Two-sided bounds on the two lowest triplet M = 1 levels of charges −1, −1, +3/2 with masses 1, 1, ∞ in a plane

Particles 1, 2 and 3 have charges −1, −1, +3/2 and masses 1, 1, ∞, and move in a continuous plane, with 1/r potentials. The first two are identical, with spin ½. With ħ = 1,
H = p₁²/2 + p₂²/2 − 1.5/r₁ − 1.5/r₂ + 1/r₁₂,
where r₁ and r₂ are measured from particle 3.
The triplet M = 1 sector has angular momentum 1 and antisymmetry in the positions of 1 and 2. Its continuum starts at E∞ = −4.5, the 1s energy of the pair (1, 3). Enclose its lowest levels E₁ ≤ E₂, relative to the binding energies Bₖ = E∞ − Eₖ.

Bounds and the final ranges are rounded outwards (lower ends down, upper ends up). Gaps, shortfalls and percentages in the text come from the printed numbers.

Dropping the repulsion. Removing the positive term 1/r₁₂ lowers every level and leaves the hydrogenic energies −1.125/(n₁ − ½)² − 1.125/(n₂ − ½)², of which those with both particles above 1s lie in the continuum. So E₁ ≥ −5.000000 (1s2p), E₂ ≥ −4.680000 (1s3p), E₃ ≥ −4.591837 (1s4p) and E₄ ≥ −4.555556 (1s5p). These products are antisymmetrized. The radial functions begin 1s ∝ exp(−3r), 2p ∝ r exp(−r), 3p ∝ r(1 − 0.4r) exp(−0.6r), 4p ∝ r(1 − (4/7)r + (3/49)r²) exp(−(3/7)r) and 5p ∝ r(1 − (2/3)r + (1/9)r² − 0.00494r³) exp(−(1/3)r).

Bazley's projection. Part of the repulsion can be put back: summed over the lowest j of these states, Cauchy–Schwarz gives 1/r₁₂ ≥ Σ |m⟩(D⁻¹)ₘₙ⟨n| with Dₘₙ = ⟨m|r₁₂|n⟩. For 1s2p, 1s3p, 1s4p and 1s5p,
D ≈ [2.05, −0.720, −0.307, −0.186; −0.720, 6.01, −1.82, −0.758; −0.307, −1.82, 12.0, −3.34; −0.186, −0.758, −3.34, 20.0],
D⁻¹ ≈ [0.518, 0.0720, 0.0276, 0.0122; 0.0720, 0.187, 0.0339, 0.0134; 0.0276, 0.0339, 0.0940, 0.0172; 0.0122, 0.0134, 0.0172, 0.0535],
whose diagonal keeps 81%, 80%, 78% and 73% of their mean repulsions 0.639, 0.234, 0.120 and 0.0730. Adding such a matrix, unrounded, to the j energies and diagonalizing gives the bounds below. States left out keep their energies, and are named in brackets where they set a bound.
j | up to | E₁ ≥ | E₂ ≥ | E₃ ≥
1 | 1s2p | −4.680000 (1s3p) | −4.591837 (1s4p) | −4.555556 (1s5p)
2 | 1s3p | −4.591837 (1s4p) | −4.560199 | −4.555556 (1s5p)
3 | 1s4p | −4.560485 | −4.555556 (1s5p) | −4.537191 (1s6p)
4 | 1s5p | −4.560485 | −4.537191 (1s6p) | −4.526628 (1s7p)
5 | 1s6p | −4.560485 | −4.526628 (1s7p) | −4.521077
6 | 1s7p | −4.560485 | −4.521077 | −4.520000 (1s8p)
7 | 1s8p | −4.560485 | −4.521077 | −4.515571 (1s9p)

Temple and Lehmann. Take the bound on E₃, rounded down, as ρ = −4.51558. No level lies between E₂ and ρ, so (H − E₂)(H + 4.51558) ≥ 0. Any ψ with ⟨H⟩ < −4.51558 and variance σ² then gives E₂ ≥ ⟨H⟩ − σ²/(−4.51558 − ⟨H⟩). Temple's bound uses the second Rayleigh–Ritz function, and Lehmann's the function that maximizes the right-hand side, among
ψ = [w₂P(Ω) + w₁P(Ω − 2)] exp(−3r₁ − 0.34r₂) + [w₂P(Ω − 2) + w₁P(Ω − 3)] exp(−3r₁ − r₂) + w₂P(Ω − 2) exp(−3.5r₁ − 3.5r₂) − (1 ↔ 2),
where wⱼ = xⱼ + iyⱼ, and each P(n) is a polynomial of degree n in r₁, r₂, r₁₂ (absent for n < 0). In a plane 1/r isn't square-integrable, so ‖Hψ‖ is finite only if the poles cancel. P is therefore restricted so that each term has the logarithmic slopes −3 in r₁, −3 in r₂ and 1 in r₁₂ at every contact where it doesn't vanish. The last is only a convenience, skipped for equal exponents, since the exchange term puts a node at r₁₂ = 0. The first that qualifies is, to three digits,
w₂(1 + r₁₂) exp(−3r₁ − 0.34r₂) − (1 ↔ 2).
For φ = w₂ exp(−3r₁ − 0.34r₂), with θᵢ the angle at particle i,
Hφ/φ ≈ −4.5578 − 0.99/r₂ + 1/r₁₂,
[H, r₁₂]φ/φ ≈ −2/r₁₂ + 3 cos θ₁ + 0.34 cos θ₂ + w₁/(w₂r₁₂),
so a factor 1 + r₁₂ cancels φ's pole at r₁₂ = 0. In ψ the exchange term adds a node there, which changes that factor to 1 + (1/3)r₁₂. The table gives the Ritz upper bound, that function's variance, the two lower bounds, and the gap from Lehmann to Ritz.
Ω | terms | Ritz | σ² | Temple | Lehmann | gap/B₂ | seconds
2 | 5 | −4.513 | 0.0299 | – | – | – | 0.2
3 | 16 | −4.519 | 0.00422 | −5.8 | −4.549 | 1.5 | 0.5
4 | 42 | −4.52003 | 3.20e-4 | −4.592 | −4.537 | 0.84 | 0.6
5 | 90 | −4.52010 | 2.263e-5 | −4.5252 | −4.5216 | 0.075 | 1
6 | 164 | −4.520113 | 1.50e-6 | −4.52045 | −4.520180 | 0.0033 | 2
7 | 269 | −4.5201142 | 1.01e-7 | −4.520137 | −4.5201207 | 3.2e-4 | 5
Up to Ω = 2 the Ritz value exceeds −4.51558, so no lower bound is given. Interval arithmetic certifies −4.5201207 ≤ E₂ ≤ −4.5201142, and the upper bound gives the scale B₂ ≈ 0.02011.

Uncertified moments of three trial functions for E₂:
function | Ritz, Ω = 3 | Lehmann, Ω = 3 | Ritz, Ω = 7
⟨r₁⟩ = ⟨r₂⟩ | 8.020 | 7.916 | 9.104
⟨r₁₂⟩ | 15.71 | 15.50 | 17.88
⟨1/r₁₂⟩ | 0.09028 | 0.07082 | 0.08109

Level 1. The lower bound on E₂, rounded down, now serves as ρ = −4.5202, with
ψ = [w₂P(Ω) + w₁P(Ω − 2)] exp(−3r₁ − 0.26r₂) + w₂P(Ω − 2) exp(−3.5r₁ − 3.5r₂) − (1 ↔ 2). Its first term has Hφ/φ ≈ −4.5338 − 1.11/r₂ + 1/r₁₂.
Ω | terms | Ritz | σ² | Temple | Lehmann | gap/B₁ | seconds
1 | 1 | −4.535 | 0.0482 | −7.8 | −7.8 | 58 | 0.1
2 | 5 | −4.5436 | 0.0161 | −5.24 | −4.561 | 0.31 | 0.2
3 | 15 | −4.5477 | 0.0195 | −5.26 | −4.5566 | 0.16 | 0.4
4 | 37 | −4.5512 | 0.0287 | −5.48 | −4.5564 | 0.093 | 0.6
5 | 73 | −4.5539 | 0.0226 | −5.23 | −4.5563 | 0.043 | 1
6 | 126 | −4.55531 | 0.00944 | −4.83 | −4.55630 | 0.018 | 2
7 | 199 | −4.55577 | 0.00277 | −4.634 | −4.55628 | 0.0091 | 4
8 | 295 | −4.55589 | 6.58e-4 | −4.575 | −4.55624 | 0.0063 | 7
At Ω = 3, by the unrounded values, Lehmann gives up about 0.021 in ⟨H⟩ to cut σ² from 0.0195 to 2.03e-4. So −4.55624 ≤ E₁ ≤ −4.55589, and the upper bound gives the scale B₁ ≈ 0.05589.

Lehmann's bound on E₁ at Ω = 6, with other proved values of ρ, each rounded down, and its shortfall from the upper bound −4.55589:
level that ρ bounds, and how | ρ | E₁ ≥ | shortfall/B₁
E₂, Bazley, j = 3 | −4.555556 | none | –
E₂, Bazley, j = 7 | −4.5211 | −4.55978 | 0.070
E₂, as above | −4.5202 | −4.55630 | 0.0073

Where the slack in E₁ is. By quadrature, each range of the larger distance holds these shares of the Ritz function's probability and variance:
max(r₁, r₂) | probability at Ω = 6 | σ² at Ω = 3 | σ² at Ω = 6
below 0.08 | < 0.1% | 0.4% | 7.4%
0.08 to 0.7 | 0.1% | 10.6% | 30.4%
0.7 to 6 | 56.9% | 69.4% | 46.7%
6 to 10 | 32.6% | 5.5% | 7.4%
above 10 | 10.4% | 14.1% | 8.1%

What follows. Far out, the outer particle feels −0.5/r, so B = 0.125/ν² defines an effective quantum number ν. The last 3 columns show how far each lower bound falls short of the best upper one, divided by that level's scale.
k | Bₖ | ν | no repulsion | Bazley | Lehmann
1 | 0.05589 to 0.05624 | 1.490 to 1.496 | 7.9 | 0.082 | 0.0063
2 | 0.0201142 to 0.0201207 | 2.4924 to 2.4929 | 8.0 | 0.048 | 3.2e-4